Moment bounds for a tetrahedron of two-orbital ions with seven electrons

The cluster has eight orbitals and seven electrons, with model parameters in eV:
- ions A, B, C and D: orbitals a and b at ε = 0, with b raised by 0.5; U = 3, J = 0.7
Each atom has Σ εᵢnᵢ + U Σ nᵢ↑nᵢ↓, plus Kanamori's (U − 5J/2)nᵢnⱼ − 2J Sᵢ·Sⱼ + J(c†ᵢ↑c†ᵢ↓cⱼ↓cⱼ↑ + h.c.) for each pair of its orbitals. The hopping −t Σσ (c†ᵢσ cⱼσ + h.c.) has t = 1.4 for A(a)–B(a), B(a)–C(a), C(a)–D(a), A(a)–D(a), A(a)–C(a) and B(a)–D(a); t = 0.7 for A(b)–B(b), B(b)–C(b), C(b)–D(b), A(b)–D(b), A(b)–C(b) and B(b)–D(b).

E(S) is this finite model's lowest energy with total spin S, measured from 4.2 eV, the rounded minimum without hopping. Do high-degree operators on single atoms or bilinears between atoms give the better lower bound?

Bounds are rounded outwards (lower ones down, upper ones up, after a tiny safety margin that can shift even round values). Gaps and percentages come from the printed numbers, and those marked ≤ are rounded up.

Writing n(s) for n electrons with spin s, the interacting atoms have these lowest energies at and near their fillings:
- A, B, C and D: 0(0) at 0; 1(1/2) at 0; 2(0) at 2.640; 2(1) at 1.4; 3(1/2) at 6

Without hopping, a lowest state has 1(1/2) on A, 2(1) on B, 2(1) on C and 2(1) on D, at 1.4 + 1.4 + 1.4. With it, numerical eigenvectors give E(1/2) ≤ −6.1299, E(3/2) ≤ −5.8694, E(5/2) ≤ −4.6711 and E(7/2) ≤ −0.8999. For certified lower bounds we minimize ⟨H⟩ over symmetric moments that make ⟨X†Y⟩ positive semidefinite for X and Y in one list for the whole cluster, in a state annihilated by Σnᵢ − 7, by the total Sᶻ − S and S⁺, and by operators that lead to an impossible sector. The list always has 1, c, c† and the bilinears within each atom.

One route adds the bilinears between atoms, which gives the D, Q and G conditions. The other makes each interacting atom's density matrix positive, and adds the spin-½ parts of its cubic operators c†cc and quintic ones c†c†ccc, with adjoints, in which just one orbital, a hopping one, appears an odd number of times. For example, with A's orbitals numbered in order, the commutator of c₁↑ with that atom's energy is 3n₁↓c₁↑ + 0.9n₂↑c₁↑ + 1.6n₂↓c₁↑ − 0.7S⁻₂c₁↓ + 0.7c†₁↓c₂↓c₂↑. Spin dressing adds Sᶻc↑ + S⁻c↓, with an ion's spin and another atom's hopping electron.

constraints | moments for each S | seconds | E(1/2) ≥ | E(3/2) ≥ | E(5/2) ≥ | gap/|E(1/2)|
atomic density matrices | 51, 51, 51 | 0.4 | −9.301 | −9.301 | −6.301 | 52%
those + cubic | 107, 107, 107 | 0.6 | −7.405 | −6.442 | −4.805 | 21%
those + cubic + quintic | 227, 227, 227 | 1.4 | −7.330 | −6.392 | −4.787 | 20%
DQG | 116, 116, 116 | 0.9 | −6.630 | −6.154 | −4.6814 | 8.2%
DQG + atomic density matrices | 121, 121, 121 | 1 | −6.630 | −6.154 | −4.6814 | 8.2%
both routes | 281, 281, 281 | 2.5 | −6.400 | −6.050 | −4.6753 | 4.4%
both + spin dressing | 355, 355, 355 | 4.8 | −6.373 | −6.024 | −4.6724 | 4.0%

For the doublet, which hopping takes down to −6.13 eV, the atomic route leaves 2.4 times the gap that DQG does. The trial states put the quartet 260.5 meV above the doublet, and the table proves at least 105.9 meV. These are some uncertified optimal moments for S = 1/2, each rounded on its own, where a hop is Σσ (c†c + h.c.).

mean of | first row | with cubic | DQG | last row | trial state, symmetrized
electrons in A(a) | 0.750 | 0.759 | 0.785 | 0.765 | 0.751
electrons in A(b) | 1.000 | 0.991 | 0.965 | 0.985 | 0.999
spin squared on A | 1.688 | 1.378 | 1.369 | 1.262 | 1.285
hop A(a)–B(a) | 0.833 | 0.813 | 0.739 | 0.775 | 0.784
hop A(b)–B(b) | 0.667 | 0.605 | 0.553 | 0.544 | 0.511
spin product of A and B | −0.500 | −0.397 | −0.394 | −0.358 | −0.366

Scaling every hopping changes the comparison as follows.

S | factor | E(S) ≤ | with cubic | gap | DQG | gap
1/2 | 0.25 | −0.7196 | −1.109 | 54% | −1.167 | 62%
1/2 | 0.5 | −2.1252 | −2.990 | 41% | −2.725 | 28%
1/2 | 2 | −15.5252 | −17.109 | 10% | −16.016 | 3.2%
1/2 | 4 | −36.3164 | −37.484 | 3.2% | −36.526 | 0.58%
3/2 | 0.25 | −0.6372 | −0.974 | 53% | −1.021 | 60%
3/2 | 0.5 | −1.9303 | −2.538 | 31% | −2.418 | 25%
3/2 | 2 | −15.9898 | −16.153 | 1.0% | −16.0341 | 0.28%
3/2 | 4 | −36.9066 | −36.9759 | 0.19% | −36.9216 | 0.041%
5/2 | 0.25 | −0.4614 | −0.689 | 49% | −0.645 | 40%
5/2 | 0.5 | −1.5317 | −1.740 | 14% | −1.659 | 8.3%
5/2 | 2 | −11.48209 | −11.5542 | 0.63% | −11.48219 | ≤0.01%
5/2 | 4 | −25.38970 | −25.4256 | 0.14% | −25.38972 | ≤0.01%